Bounds on the spin states of a dimer of e_g ions with three electrons

The cluster has four orbitals and three electrons, with model parameters in eV:
- ions A and B: orbitals z² and x²−y² at ε = 0, with x²−y² raised by 0.5; U = 1.5, J = 0.3
Each atom has Σ εᵢnᵢ + U Σ nᵢ↑nᵢ↓, plus Kanamori's (U − 5J/2)nᵢnⱼ − 2J Sᵢ·Sⱼ + J(c†ᵢ↑c†ᵢ↓cⱼ↓cⱼ↑ + h.c.) for each pair of its orbitals. The hopping −t Σσ (c†ᵢσ cⱼσ + h.c.) has t = 1.4 for A(z²)–B(z²); t = 0.7 for A(x²−y²)–B(x²−y²).

E(S) is this finite model's lowest energy with total spin S, measured from 1.1 eV, the rounded minimum without hopping. Which spin is lowest, and how much of the Hilbert space does a proof need?

Bounds are rounded outwards (lower ones down, upper ones up, after a tiny safety margin that can shift even round values). Differences and percentages come from the printed numbers.

Write n(s) for an atom with n electrons and spin s. The atomic multiplets used below are
- A and B: 0(0) at 0; 1(1/2) at 0 and 0.5; 2(1) at 1.1; 2(0) at 1.417, 1.7 and 2.583; 3(1/2) at 3.5

Sort the states of spin S into classes by the multiplet on each atom, merging classes that differ by a symmetry of the bond pattern. If a state's parts have lengths xₖ, then ⟨H⟩ ≥ Σ fₖxₖ² − 2Σ τₖₗxₖxₗ, where fₖ is class k's atomic energy and τₖₗ, for l < k, is the norm of the hopping between two classes. So this comparison matrix's lowest eigenvalue bounds E(S) from below. H also conserves the parity of the electron count in each of {A(z²), B(z²)} and {A(x²−y²), B(x²−y²)}, so each parity sector can have its own matrix, and E(S) is at least the least of their bounds. Numerically a lowest state lies in (even, odd) for S = 1/2 and (odd, even) for S = 3/2. There the matrix has five classes for S = 1/2 and one class for S = 3/2. Hopping within a class lowers f by the amount shown.

class | A B | f | τ to earlier rows, S = 1/2 | τ to earlier rows, S = 3/2 | x² at the bound, S = 1/2 | true weight
1 | 2(1) 1(1/2) | 0 | 0.350 within | no such state | 0.458 | 0.496
2 | 2(1) 1(1/2) | 0.5 | no such state | 1.40 within | – | –
3 | 2(0) 1(1/2) | 0.6 | 0.606 to 1, 0.350 within | no such state | 0.161 | 0.120
4 | 2(0) 1(1/2) | 0.817 | 1.65 to 1, 0.954 to 3, 0.0499 within | no such state | 0.233 | 0.237
5 | 2(0) 1(1/2) | 1.983 | 0.458 to 1, 0.264 to 3, 0.180 to 4, 0.650 within | no such state | 0.018 | 0.011
6 | 3(1/2) 0(0) | 2.4 | 1.71 to 1, 0.990 to 3, 0.675 to 4, 0.187 to 5 | no such state | 0.130 | 0.136

With their entries unrounded, the matrices' lowest eigenvalues are at least −2.895 and −0.901. Next, keep all states below a cut in f. Alone they give an upper bound. Keeping their coupling to the rest, whose own block is replaced by floors from its comparison matrix, gives a lower bound. For S = 1/2 the cut keeps 10 of 20 states. The last row is a verified diagonalization, and the others took 0.06 s in all.

method | E(1/2) | E(3/2)
classes by charge alone | ≥ −2.803 | ≥ −0.901
classes by multiplet | ≥ −2.895 | ≥ −0.901
classes by multiplet and parity | ≥ −2.895 | ≥ −0.901
cut at 1 eV | [−2.775, −1.891] | [−0.901, −0.899]
all states | [−2.7550, −2.7549] | [−0.9001, −0.8999]

For S = 1/2 the multiplet bound in the sector shown misses the last row's upper end by 0.1401 eV, or 5.1% of |E(1/2)|, which measures the gain from hopping. Making the true state's couplings between classes all negative changes nothing, so the slack comes from its parts not attaining the norms and floors. Finer classes needn't help: for S = 1/2, splitting the charge classes by multiplet lowers the bound. The ground state is a doublet, and the quartet is 1854.8 to 1855.1 meV higher. Given its upper bound, the rows down to classes by charge alone already exclude the other spin shown.

With every hopping scaled, the bound by multiplet and parity and a numerical eigenvector give these brackets.

factor | E(1/2) | E(3/2) | width/|E(1/2)|
0.25 | [−0.417, −0.399] | [−0.17501, −0.17499] | 4.5%
0.5 | [−1.177, −1.118] | [−0.35001, −0.34999] | 5.3%
1.5 | [−4.679, −4.458] | [−1.60001, −1.59999] | 5.0%
2 | [−6.483, −6.183] | [−2.30001, −2.29999] | 4.9%